Three-spin clusters in a Heisenberg magnet on a bow tie

Site i has spin sᵢ and spin vector Sᵢ (ħ = 1). Enclose the lowest eigenvalue E₀ of
  (a) H = 3S₁·S₂ + 3S₁·S₃ + 2S₂·S₃ + 2S₃·S₄ + 3S₃·S₅ + 3S₄·S₅, with all spins 1/2
  (b) H = S₁·S₂ + S₁·S₃ + S₂·S₃ + S₃·S₄ + S₃·S₅ + S₄·S₅, with all spins 1/2
  (c) H = 2S₁·S₂ + S₁·S₃ + S₂·S₃ + S₃·S₄ + S₃·S₅ + 2S₄·S₅, with all spins 1/2
  (d) H = S₁·S₂ + 4S₁·S₃ + 4S₂·S₃ + S₃·S₄ + S₃·S₅ + 4S₄·S₅, with all spins 1/2

Bounds are rounded outwards (lower ones down, upper ones up). Percentages come from the rounded numbers as printed.

(a) Giving each term its own lowest eigenvalue, E₀ ≥ −12. On the doublets of three spins ½, the swaps 2Sᵢ·Sⱼ + ½ act as reflections in mirrors 60° apart. So a cluster with couplings u, v, w has the levels −(u + v + w)/4 ± R/2, with R² = u² + v² + w² − uv − uw − vw, and a quartet at (u + v + w)/4. Split H into these parts:
  3S₁·S₂ + 3S₁·S₃ + 2S₂·S₃ has R² = 9 + 9 + 4 − 9 − 6 − 6 = 1, minimum −5/2
  2S₃·S₄ + 3S₃·S₅ + 3S₄·S₅ has R² = 4 + 9 + 9 − 6 − 6 − 9 = 1, minimum −5/2
So E₀ ≥ −5.

For an upper bound, take a + b + c, where a = (1,2)(3,5), b = (1,3)(4,5), c = (1,2)(4,5) are products of singlets (↑↓ − ↓↑)/√2, with the free spin up. Between two of them, Sᵢ·Sⱼ is −3/4 or 3/4 times the overlap if their bonds link i to j in an odd or even number of steps, and otherwise 0. So
  ⟨a|H|a⟩ = (3/4)(−3 − 3) = −9/2
  ⟨a|b⟩ = 1/4, ⟨a|H|b⟩ = (3/16)(−3 − 3 + 2 + 2 − 3 − 3) = −3/2
  ⟨a|c⟩ = 1/2, ⟨a|H|c⟩ = (3/8)(−3 + 2 − 3 − 3) = −21/8
  ⟨b|H|b⟩ = (3/4)(−3 − 3) = −9/2
  ⟨b|c⟩ = 1/2, ⟨b|H|c⟩ = (3/8)(−3 − 3 + 2 − 3) = −21/8
  ⟨c|H|c⟩ = (3/4)(−3 − 3) = −9/2
and ⟨H⟩ = [−9/2 + 2·(−3/2) + 2·(−21/8) − 9/2 + 2·(−21/8) − 9/2]/[1 + 2·(1/4) + 2·(1/2) + 1 + 2·(1/2) + 1] = −54/11 ≤ −4.9090.

Hence −5 ≤ E₀ ≤ −4.9090, a gap of 1.9% of the trial energy's depth below the spectrum's mean (at 0). Numerically (uncertified) E₀ ≈ −4.9176, so the lower bound has 91% of the slack.

(b) Term by term, E₀ ≥ −9/2. Split H into these parts:
  S₁·S₂ + S₁·S₃ + S₂·S₃ has R² = 1 + 1 + 1 − 1 − 1 − 1 = 0, minimum −3/4
  S₃·S₄ + S₃·S₅ + S₄·S₅ has R² = 0, minimum −3/4
So E₀ ≥ −3/2 = −1.5.

For an upper bound, take the state with
  the singlets S₂·S₃ = S₄·S₅ = −3/4
  S₁ᶻ = 1/2
A bond between separate factors of the state gives ⟨Sᵢᶻ⟩⟨Sⱼᶻ⟩. This gives ⟨H⟩ = −3/4 − 3/4 = −3/2 = −1.5. The bounds meet, so E₀ = −3/2 = −1.5.

(c) Term by term, E₀ ≥ −6. Split H into these parts:
  S₁·S₂ ≥ −3/4
  S₄·S₅ ≥ −3/4
  S₁·S₂ + S₁·S₃ + S₂·S₃ has R² = 0, minimum −3/4
  S₃·S₄ + S₃·S₅ + S₄·S₅ has R² = 0, minimum −3/4
The shared terms add up: 1 + 1 = 2 for S₁·S₂, S₄·S₅. So E₀ ≥ −3.

For an upper bound, take the state with
  the singlets S₁·S₂ = S₄·S₅ = −3/4
  S₃ᶻ = 1/2
This gives ⟨H⟩ = 2·(−3/4) + 2·(−3/4) = −3. The bounds meet, so E₀ = −3.

(d) Term by term, E₀ ≥ −45/4. Split H into these parts:
  3S₄·S₅ ≥ −9/4
  S₁·S₂ + 4S₁·S₃ + 4S₂·S₃ has R² = 1 + 16 + 16 − 4 − 4 − 16 = 9, minimum −15/4
  S₃·S₄ + S₃·S₅ + S₄·S₅ has R² = 0, minimum −3/4
Here 3 + 1 = 4 for S₄·S₅. So E₀ ≥ −27/4 = −6.75.

For an upper bound, take the state with
  S₁ + S₂ (spin 1) and S₃ coupled to spin 1/2 up, with scalar product −1 and ⟨S₁ᶻ⟩ = ⟨S₂ᶻ⟩ = 1/3, ⟨S₃ᶻ⟩ = −1/6
  the singlet S₄·S₅ = −3/4
In a group of sites at its largest spin p, Sᵢ acts as sᵢ/p times the group's spin, and an inner bond gives sᵢsⱼ. The moments follow from a rule: if spins p and q are coupled to total spin S with Sᶻ = S, the first has the mean z component [S(S+1) + p(p+1) − q(q+1)]/(2S + 2). This gives ⟨H⟩ = 1/4 + 4·(−1/2) + 4·(−1/2) + 4·(−3/4) = −27/4 = −6.75. The bounds meet, so E₀ = −27/4 = −6.75.